Two-dimensional H in a cavity of radius 6 and in an electric field of 0.04, odd in x: a lower bound from the local energy, built term by term

An electron moves in the xz plane at distance r from a nucleus of charge 1 fixed at the origin. An electric field of 0.04 is parallel to z. A hard wall confines it to r ≤ 6. E is the lowest level that is odd in x. In atomic units
  H = −∇²/2 + V, with V = z/25 − 1/r.
A large variational calculation gives E ≈ −0.214737 (computed). The task is to prove a lower bound without a basis set.

The configurations are |z| ≤ r with r ≤ 6. The lowest state is unique and has no nodes beyond those that its symmetry forces, so it is χ times a function of r and z, where χ = x. As ∇²χ = 0, ∇²(χf) = χΔf, where Δf = ∇²f + 2∇χ·∇f/χ. Then
  |∇r|² = 1, |∇z|² = 1, ∇r·∇z = z/r, Δr = 3/r, Δz = 0.

The local energy of φ = χ exp(−S) is
  W = Hφ/φ = V + ΔS/2 − |∇S|²/2.
For any state ψ of this form, integration by parts gives ⟨ψ|H − W|ψ⟩ = ∫|∇ψ − ψ∇φ/φ|²/2 ≥ 0, so E ≥ inf W (Barta's inequality). Here S must be finite inside the region. It may have cusps, but no kink across a line, which would add a delta function to W. W is concave in the coefficients of S, so optimizing them is a convex problem with one constraint for each configuration, and only a few constraints are active. Adding a multiple of f to S changes W at the rate Δf/2 − ∇S·∇f. It can raise the best bound by at most its coefficient times the sum of these rates, weighted by the active constraints' Lagrange multipliers. Limits are for ε → 0⁺. Where W diverges, the constraint is that its leading coefficient is not negative, and the rates are those of that coefficient. The rates use the printed coefficients. Multipliers and optimized values are only computed. The multipliers add up to 1, apart from those where W diverges, and negligible ones are left out. “Proved” means that W ≥ the bound, with its denominators cleared, was verified rigorously for all configurations by Bernstein subdivision. Proved bounds are rounded down, and the gaps and their percentages come from the bounds and E as printed.

Start with S = αr + βz + γ ln(6 − r), for which
  W = (3α − 2)/(2r) − β²/2 + z/25 − 3γ/(2r(6 − r)) − γ/(2(6 − r)²) − (α − γ/(6 − r))²/2 − βz(α − γ/(6 − r))/r.
With γ = −0.6, β = 0.17 and α = 0.59, E ≥ −0.277 is proved, which leaves a gap of 0.062 to the computed E.
At the optimum, the active constraints are:
  (1) r = 4.64, z = −4.64 (along −z): multiplier 0.506
  (2) r = 1.04, z = 1.04 (along +z): multiplier 0.49
  (3) r = 5, z = 5 (along +z): W = −α²/2 − αβ + αγ − β²/2 + βγ − γ²/2 + 3α/10 − 4γ/5, multiplier 0.004
Constraint (1) lies on z = −r, where
  W = (3α − 2)/(2r) − r/25 − 3γ/(2r(6 − r)) − γ/(2(6 − r)²) − (α − β − γ/(6 − r))²/2.

Each new term comes from a scan of simple ones, with constants sized from the variational wave function. Every candidate in turn is added, with all the coefficients roughly optimized, and one is picked by how much of the gap it closes, with a penalty for a long Δf. The other candidates shown are sampled afterwards, favouring those that gain, but leaving out any that beat it or nearly tie. Pairs of the candidates shown are tried too, though some may be skipped. A pair is kept only if it looks clearly better than those tried that include the term picked and have no tiny coefficient. The search also tries dropping a term that it added earlier, or changing any constant in it. These tries are reported only when they are adopted.

Round 1. About 55 candidates are tried for a term δf, including these:
  f = z²/r, Δf = 2/r − 5z²/r³.
  f = 1/(10 + r − z), Δf = −3/(r(10 + r − z)²) + 4/(10 + r − z)³ − 4z/(r(10 + r − z)³).
  f = z³/(1 + r)³, Δf = 6z/(1 + r)³ − 27z³/(r(1 + r)⁴) + 12z³/(1 + r)⁵.
  f = z³/(10 + r)³, Δf = 6z/(10 + r)³ − 27z³/(r(10 + r)⁴) + 12z³/(10 + r)⁵.
With all the coefficients optimized again:
  f | rates at (1), (2), (3) | weighted sum | best δ | bound
  z²/r | −1.2, −2.3, −1.7 | −1.7 | −0.018 | −0.254
  1/(10 + r − z) | 0.0043, −0.014, −0.003 | −0.0047 | −15 | −0.227
  z³/(1 + r)³ | 0.16, −0.45, −0.17 | −0.14 | −0.073 | −0.266
  z³/(10 + r)³ | 0.013, −0.00055, −0.021 | 0.0062 | 4.2 | −0.267
Keep 1/(10 + r − z), so that S = αr + βz + γ ln(6 − r) + δ/(10 + r − z).
With δ = −15, γ = −0.7, β = 0.236 and α = 0.415, E ≥ −0.2273 is proved, which leaves a gap of 0.013.
At the optimum, the active constraints are:
  (1) r = 4.27, z = −1.01 (at 104° to +z): multiplier 0.55
  (2) r = 1.17, z = −0.11 (at 95° to +z): multiplier 0.45

Round 2. About 55 candidates are tried for a term ηf, including these:
  f = rz, Δf = 5z/r.
  f = ln(20 + r² − z²), Δf = 6/(20 + r² − z²) − 4r²/(20 + r² − z²)² + 4z²/(20 + r² − z²)².
  f = r² − z², Δf = 6.
  f = r³, Δf = 15r.
With all the coefficients optimized again:
  f | rates at (1), (2) | weighted sum | best η | bound
  rz | 0.42, −0.23 | 0.13 | 0.0028 | −0.2268
  ln(20 + r² − z²) | −0.14, 0.061 | −0.050 | −0.027 | −0.2260
  r² − z² | −4.1, 1.4 | −1.6 | −0.0014 | −0.2256
  r³ | −14, 6.0 | −5 | −0.0012 | −0.2240
Keep r³, so that S = αr + βz + γ ln(6 − r) + δ/(10 + r − z) + ηr³.
With η = −0.001, δ = −13, γ = −0.86, β = 0.222 and α = 0.404, E ≥ −0.2242 is proved, which leaves a gap of 0.0095.
At the optimum, the active constraints are:
  (1) r = 3.58, z = −2.01 (at 124° to +z): multiplier 0.5
  (2) r = 1.4, z = 0.16 (at 83° to +z): multiplier 0.47
  (3) r = 5.4, z = 4.4 (at 35° to +z): multiplier 0.03

Round 3. About 50 candidates are tried for a term ζf, including these:
  f = 1/(3 + r − z), Δf = −3/(r(3 + r − z)²) + 4/(3 + r − z)³ − 4z/(r(3 + r − z)³).
  f = ln(1 + z²), Δf = 2/(1 + z²) − 4z²/(1 + z²)².
  f = r³z, Δf = 21rz.
  f = rz.
  f = ln(2 + r + z), Δf = 3/(r(2 + r + z)) − 2/(2 + r + z)² − 2z/(r(2 + r + z)²).
  f = z/(3 + r)², Δf = 6z/(3 + r)⁴ − 10z/(r(3 + r)³).
One more from the sample is left out, because its weighted sum of rates is unreliable.
With all the coefficients optimized again:
  f | rates at (1), (2), (3) | weighted sum | best ζ | bound
  1/(3 + r − z) | 0.012, −0.0083, 0.0086 | 0.0024 | 0.18 | −0.2237
  ln(1 + z²) | −0.33, 0.86, −0.75 | 0.22 | 0.0049 | −0.2234
  r³z | −11, 1.1, −760 | −28 | −0.00015 | −0.2220
  rz | 0.916, −0.103, −15.3 | −0.049 | no gain (meaning under about 1% of what is left to gain)
  ln(2 + r + z) | −0.033, −0.040, −0.29 | −0.044 | −0.024 | −0.2233
  z/(3 + r)² | 0.0032, −0.013, 0.0017 | −0.0045 | −0.27 | −0.2229
Keep r³z, so that S = αr + βz + γ ln(6 − r) + δ/(10 + r − z) + ηr³ + ζr³z.
With ζ = −0.00015, η = −0.0015, δ = −13, γ = −0.98, β = 0.22 and α = 0.384, E ≥ −0.2223 is proved, which leaves a gap of 0.0076.
At the optimum, the active constraints are:
  (1) r = 1.57, z = 0.12 (at 86° to +z): multiplier 0.636
  (2) r = 4.05, z = −2.27 (at 124° to +z): multiplier 0.36
  (3) r = 5.7, z = 3 (at 58° to +z): multiplier 0.004

Round 4. About 50 candidates are tried for a term κf, including these:
  f = z²/(3 + r²), Δf = 2/(3 + r²) − 16z²/(3 + r²)² + 8r²z²/(3 + r²)³.
  f = r² − z².
  f = z²/(3 + r)², Δf = 2/(3 + r)² − 14z²/(r(3 + r)³) + 6z²/(3 + r)⁴.
  f = 1/(5 + r + z), Δf = −3/(r(5 + r + z)²) + 4/(5 + r + z)³ + 4z/(r(5 + r + z)³).
  f = 1/(2 + r + z), Δf = −3/(r(2 + r + z)²) + 4/(2 + r + z)³ + 4z/(r(2 + r + z)³).
  f = ln(5 + z²), Δf = 2/(5 + z²) − 4z²/(5 + z²)².
  f = z/(10 + r²), Δf = 8r²z/(10 + r²)³ − 12z/(10 + r²)².
With all the coefficients optimized again:
  f | rates at (1), (2), (3) | weighted sum | best κ | bound
  z²/(3 + r²) | 0.17, −0.0018, −0.044 | 0.11 | 0.031 | −0.2189
  r² − z² | 0.84, −1.9, −26 | −0.25 | −0.00069 | −0.2219
  z²/(3 + r)² | 0.046, −0.0061, −0.057 | 0.027 | 0.14 | −0.2192
  1/(5 + r + z) | 0.0054, 0.0047, 0.029 | 0.0052 | 0.48 | −0.2199
  1/(2 + r + z) | 0.037, 0.022, 0.049 | 0.032 | 0.044 | −0.2208
  ln(5 + z²) | 0.19, −0.15, −0.87 | 0.063 | 0.045 | −0.2194
  z/(10 + r²) | −0.016, 0.0032, 0.017 | −0.0090 | −0.57 | −0.2184
Keep z/(10 + r²), so that S = αr + βz + γ ln(6 − r) + δ/(10 + r − z) + ηr³ + ζr³z + κz/(10 + r²).
With κ = −0.6, ζ = −0.00025, η = −0.0018, δ = −8.7, γ = −0.999, β = 0.233 and α = 0.4135, E ≥ −0.2185 is proved, which leaves a gap of 0.0038.

In all, S = 0.4135r + 0.233z − 0.999 ln(6 − r) − 8.7/(10 + r − z) − 0.0018r³ − 0.00025r³z − 0.6z/(10 + r²)
gives E ≥ −0.2185. The gap is 6.0% of the first one. Optimized, all the terms give −0.2184, and leaving out one that was added earlier would give:
  without 1/(10 + r − z): −0.2272
  without r³: −0.2266
  without r³z: −0.2226